Temple's bound by hand for the lowest Pᵉ level of charges −2, −1, +8 with masses 3, 2, ∞

Particles 1, 2 and 3 have charges −2, −1, +8 and masses 3, 2, ∞, and move in continuous space. With ħ = 1,
H = p₁²/6 + p₂²/4 − 16/r₁ − 8/r₂ + 2/r₁₂,
where r₁ and r₂ are measured from particle 3.
The Pᵉ sector has L = 1 and even parity. It has no s orbitals, so its continuum starts at E∞ = −96, the 2p energy of the pair (1, 3). Enclose its lowest level E₁ with a single exponential, relative to the binding energy B = E∞ − E₁.

Bounds are rounded outwards (lower ones down, upper ones up). Gaps and the final percentages come from the printed numbers.

The next level. Removing the positive term 2/r₁₂ lowers the first levels to −112 (2p2p), −928/9 (2p3p) and −100 (2p4p). On 2p2p and 2p3p, r₁₂ has the matrix D ≈ [0.3321, −0.1061; −0.1061, 0.7902], and by Cauchy–Schwarz 1/r₁₂ is at least the operator that is D⁻¹ on them and 0 elsewhere (Bazley's projection). Adding 2D⁻¹ to their energies gives [−105.708, 0.845; 0.845, −100.467], with eigenvalues −105.841 and −100.334. 2p4p and the higher states stay put, so, rounding down, E₂ ≥ −100.34. With no level in between, (H − E₁)(H + 100.34) ≥ 0, which is Temple's E₁ ≥ ⟨H⟩ − σ²/(−100.34 − ⟨H⟩) for a state with ⟨H⟩ < −100.34 and variance σ².

An uncorrelated function. Take φ = A exp(−24r₁ − 6r₂), with wⱼ = xⱼ + iyⱼ, A = w₁z₂ − z₁w₂ and θᵢ the angle at particle i:
Hφ/φ = −105 − 2/r₂ + 2/r₁₂.
Here ⟨1/r₂⟩ = 3 and ⟨1/r₁₂⟩ = 2.84544, so ⟨H⟩ ≈ −105.0000 − 6.0000 + 5.6909 = −105.3091, which rounds up to −105.309. Also ⟨1/r₁₂²⟩ = 46784/5625 + (131072/84375) ln(4) ≈ 10.47, ⟨1/r₂²⟩ = 12 and ⟨1/(r₂r₁₂)⟩ = 10.8096. The covariances of 1/r₂ and 1/r₁₂ are
[3.000, 2.273; 2.273, 2.373].
Weighted by the coefficients in Hφ/φ, the diagonal gives 12.00 + 9.49 and the cross terms −18.18, so σ² ≈ 3.31. Subtracting 3.31/4.969 gives −105.976 ≤ E₁ ≤ −105.309.

A correlated function. Take φ = A exp(−24r₁ − 7r₂ + 0.35r₁₂):
Hφ/φ ≈ −108.3010 − 1/r₂ + 17/(12r₁₂) + 2.8 cos θ₁ + 1.225 cos θ₂.
Here ⟨1/r₂⟩ ≈ 3.336, ⟨1/r₁₂⟩ ≈ 3.110, ⟨cos θ₁⟩ ≈ 0.2737 and ⟨cos θ₂⟩ ≈ 0.9385, so ⟨H⟩ ≈ −108.3010 − 3.3360 + 4.4058 + 0.7664 + 1.1497 = −105.3151, which rounds up to −105.315. The covariances of 1/r₂, 1/r₁₂, cos θ₁ and cos θ₂ are
[3.738, 2.666, 0.2222, −0.1228; 2.666, 2.765, −0.02865, −0.09824; 0.2222, −0.02865, 0.1863, −0.008186; −0.1228, −0.09824, −0.008186, 0.01070].
Weighted by the coefficients in Hφ/φ, the diagonal gives 3.738 + 5.549 + 1.461 + 0.016 and the cross terms −9.122, so σ² ≈ 1.642. Subtracting 1.642/4.975 gives −105.646 ≤ E₁ ≤ −105.315.

For scale, a separate calculation with 91 Hylleraas terms gives −105.35578 ≤ E₁ ≤ −105.35561, whose upper end gives B ≈ 9.36. These are several choices of exp(−αr₁ − βr₂ + γr₁₂), some tuned on a coarse grid:
choice | α, β, γ | E₁ ≤ | σ² | E₁ ≥ | gap/B
hydrogenic | 24, 8, 0 | −104.664 | 15.0 | −108.14 | 0.37
tuned for ⟨H⟩ at γ = 0 | 24, 6.5, 0 | −105.321 | 3.274 | −105.979 | 0.070
tuned for Temple at γ = 0 | 24, 6, 0 | −105.309 | 3.31 | −105.976 | 0.071
tuned for ⟨H⟩ | 24, 6.5, 0.25 | −105.344 | 1.60 | −105.664 | 0.034
tuned for Temple | 24, 7, 0.35 | −105.315 | 1.642 | −105.646 | 0.035
exact cusps | 24, 8, 1.2 | −105.115 | 16.16 | −108.50 | 0.36

One more term, ψ = (1 + t f) A exp(−24r₁ − 7r₂ + 0.35r₁₂), with t chosen for the lower bound:
f | t | E₁ ≤ | σ² | E₁ ≥ | gap/B
r₁₂² | −0.13 | −105.2967 | 1.53 | −105.606 | 0.033
r₁r₂ cos θ₃ | 0.36 | −105.318 | 1.31 | −105.582 | 0.028
r₂² | 0.76 | −105.338 | 1.35 | −105.609 | 0.029
The table leaves out f = r₁₂, (r₁ − r₂)², r₁r₂, r₁, r₂ and (r₁₂ − r₂), each of which removes under 3% of the lower bound's error. For f = r₁r₂ cos θ₃, in Lehmann's form, E₁ ≥ −100.34 + ‖(H + 100.34)ψ‖²/⟨ψ|H + 100.34|ψ⟩ ≈ −100.34 − (26.395 − 1.6932t + 2.2842t²)/(4.9753 + 0.013423t − 0.029133t²), which at t = 0.36 is at least −105.582.

Measured from −105.35561, that function's upper bound is 0.40% of B higher and its lower bound 2.4% lower, against 71% without repulsion. Bazley's small matrix itself gives E₁ ≥ −105.85, which is 5.3% lower.